20 strictly correlated electrons in a super-Gaussian dot

In the continuous plane, 20 electrons have a density ρ ∝ exp(−r³). Pairs at distance d repel with w = 1/d − 1/√(d² + 16). V is the least mean repulsion of any plan, a joint distribution of the 20 positions with density ρ.

Bounds on V are rounded outwards (lower ones down, upper ones up), and percentages come from the printed numbers unless stated otherwise.

A first bound uses only ∫r²ρ ≈ 20·0.659 ≈ 13.2. As Σ_{i<j} d² = 20Σ|r_i|² − |Σr_i|², the mean d² of the 190 pairs is at most (2/19)·13.2 ≈ 1.39, and since w is falling and convex in d², V is at least 190 times w at that d²: V ≥ 115.

Upper bounds. The mean number N(r) within r is 1, 2, … at r = 0.213, 0.302, 0.372, 0.432, 0.486, 0.536, 0.584, 0.631, 0.677, 0.722, 0.768, 0.815, 0.863, 0.915, 0.970, 1.03, 1.10, 1.19, 1.32. Cut ρ into 2000 thin annuli of equal weight, deal them into 100 equally likely configurations, optimize each one's angles and rotate it at random. Placing electrons at N(r) = t, 1 + t, 2 + t, … for 0 < t < 1 gives V ≤ 175.353, the zigzag t, 2 − t, 2 + t, 4 − t, 4 + t, … gives 175.153, and annealing the deal gives 174.909 (18 s).

Lower bounds. Suppose w ≥ g = u(r) + u(r′) + Σ_{l≤L} K_l(r, r′) cos lθ at all radii and mutual angles θ, where each kernel K_l is positive semidefinite. Summed over all pairs and self-pairs, its term is a sum of squared multipole moments, which average at least those of ρ (zero for l > 0). So V ≥ 19∫ρu + ½∬ρρK₀ − ½Σ∫ρK_l(r, r). A semidefinite program finds g in 20 radial splines, and interval arithmetic checks it everywhere, lowering it slightly where needed. Gaps to the best plan are relative to its repulsion:
L | unknowns | V ≥ | gap | time | g at r = r′ = 0.72
0 | 210 | 100.740 | 42% | 5 s | 0.459
1 | 420 | 142.522 | 19% | 7 s | 0.737 + 0.422 cos θ
2 | 630 | 159.868 | 8.6% | 9 s | 0.907 + 0.676 cos θ + 0.228 cos 2θ
3 | 840 | 167.895 | 4.0% | 7 s | 1.024 + 0.858 cos θ + 0.375 cos 2θ + 0.137 cos 3θ
4 | 1050 | 171.730 | 1.8% | 9 s | 1.107 + 0.984 cos θ + 0.480 cos 2θ + 0.222 cos 3θ + 0.078 cos 4θ
6 | 1470 | 174.349 | 0.32% | 13 s | 1.209 + 1.155 cos θ + 0.621 cos 2θ + 0.339 cos 3θ + 0.175 cos 4θ + 0.078 cos 5θ + 0.027 cos 6θ
8 | 1890 | 174.725 | 0.11% | 20 s | 1.250 + 1.224 cos θ + 0.682 cos 2θ + 0.390 cos 3θ + 0.217 cos 4θ + 0.113 cos 5θ + 0.053 cos 6θ + 0.020 cos 7θ + 0.005 cos 8θ
12 | 2730 | 174.737 | 0.098% | 49 s | 1.251 + 1.226 cos θ + 0.683 cos 2θ + 0.392 cos 3θ + 0.218 cos 4θ + 0.114 cos 5θ + 0.054 cos 6θ + 0.021 cos 7θ + 0.006 cos 8θ + 0.001 cos 9θ
Terms of g under 0.0005 in size are left out.

So 174.737 ≤ V ≤ 174.909. What follows is uncertified. In the best plan, multipole fluctuations account for 3% of the unrounded gap (l = 0), 5% (l = 1), 6% (l = 2), 5% (l = 3), 4% (l = 4), 2% (l = 5) and 2% (l = 6). The rest is any other l, w − g on the plan's pairs, and discretization.

The bound's derivative approximates the Kantorovich potential v = δV/δρ; a trap −v would balance the repulsion. The last three columns are averages over the best plan, for an electron at r and for the count within r:
r | N(r) | ρ | v − v(1.6) | outward force | distance to nearest neighbour | count's variance
0.095 | 0.20 | 7.0 | 18.9 | 2.6 | 0.38 | 0.2
0.16 | 0.57 | 7.0 | 18.6 | 4.1 | 0.39 | 0.2
0.35 | 2.67 | 6.8 | 17.2 | 9.9 | 0.40 | 0.3
0.47 | 4.70 | 6.4 | 15.8 | 13 | 0.40 | 0.6
0.58 | 6.91 | 5.8 | 14.2 | 16 | 0.41 | 0.4
0.67 | 8.85 | 5.2 | 12.7 | 17 | 0.42 | 0.6
0.77 | 11.04 | 4.5 | 11.0 | 18 | 0.44 | 0.5
0.87 | 13.13 | 3.7 | 9.16 | 18 | 0.46 | 0.5
0.98 | 15.17 | 2.8 | 7.25 | 17 | 0.49 | 0.5
1.1 | 16.96 | 1.9 | 5.37 | 15 | 0.55 | 0.7
1.4 | 19.38 | 0.45 | 1.73 | 9.8 | 0.72 | 0.3
1.6 | 19.86 | 0.12 | 0 | 7.4 | 0.91 | 0.1

How closely the rounded series for g follow w at r = r′ = 0.72 (rounded and not yet lowered, they can slightly exceed it):
θ | w | L = 1 | L = 2 | L = 4 | L = 12
15° | 5.071 | 1.145 | 1.757 | 2.669 | 3.433
30° | 2.434 | 1.102 | 1.606 | 2.160 | 2.371
45° | 1.567 | 1.035 | 1.385 | 1.568 | 1.564
60° | 1.143 | 0.948 | 1.131 | 1.098 | 1.139
75° | 0.897 | 0.846 | 0.885 | 0.828 | 0.896
90° | 0.740 | 0.737 | 0.679 | 0.705 | 0.738
105° | 0.635 | 0.628 | 0.535 | 0.633 | 0.635
120° | 0.563 | 0.526 | 0.455 | 0.558 | 0.564
150° | 0.483 | 0.372 | 0.436 | 0.456 | 0.482
180° | 0.459 | 0.315 | 0.459 | 0.459 | 0.458

Each program's dual is a relaxed pair distribution. In any plan 20 + 2⟨Σ_{i<j} cos lθ⟩ is a mean square, but these distributions need to keep it nonnegative only for l ≤ L:
l | L = 1 | L = 2 | L = 4 | L = 12 | plan
1 | 0.04 | 0.2 | 0.1 | 0.1 | 0.1
2 | −351 | 0.2 | 1.0 | 0.2 | 0.2
3 | 75 | −337 | 1.5 | 3 | 3
4 | 375 | 91 | 2.7 | 4 | 2.1
5 | −69 | 50 | −284 | 0.7 | 1.0
6 | −306 | 334 | 112 | 15 | 19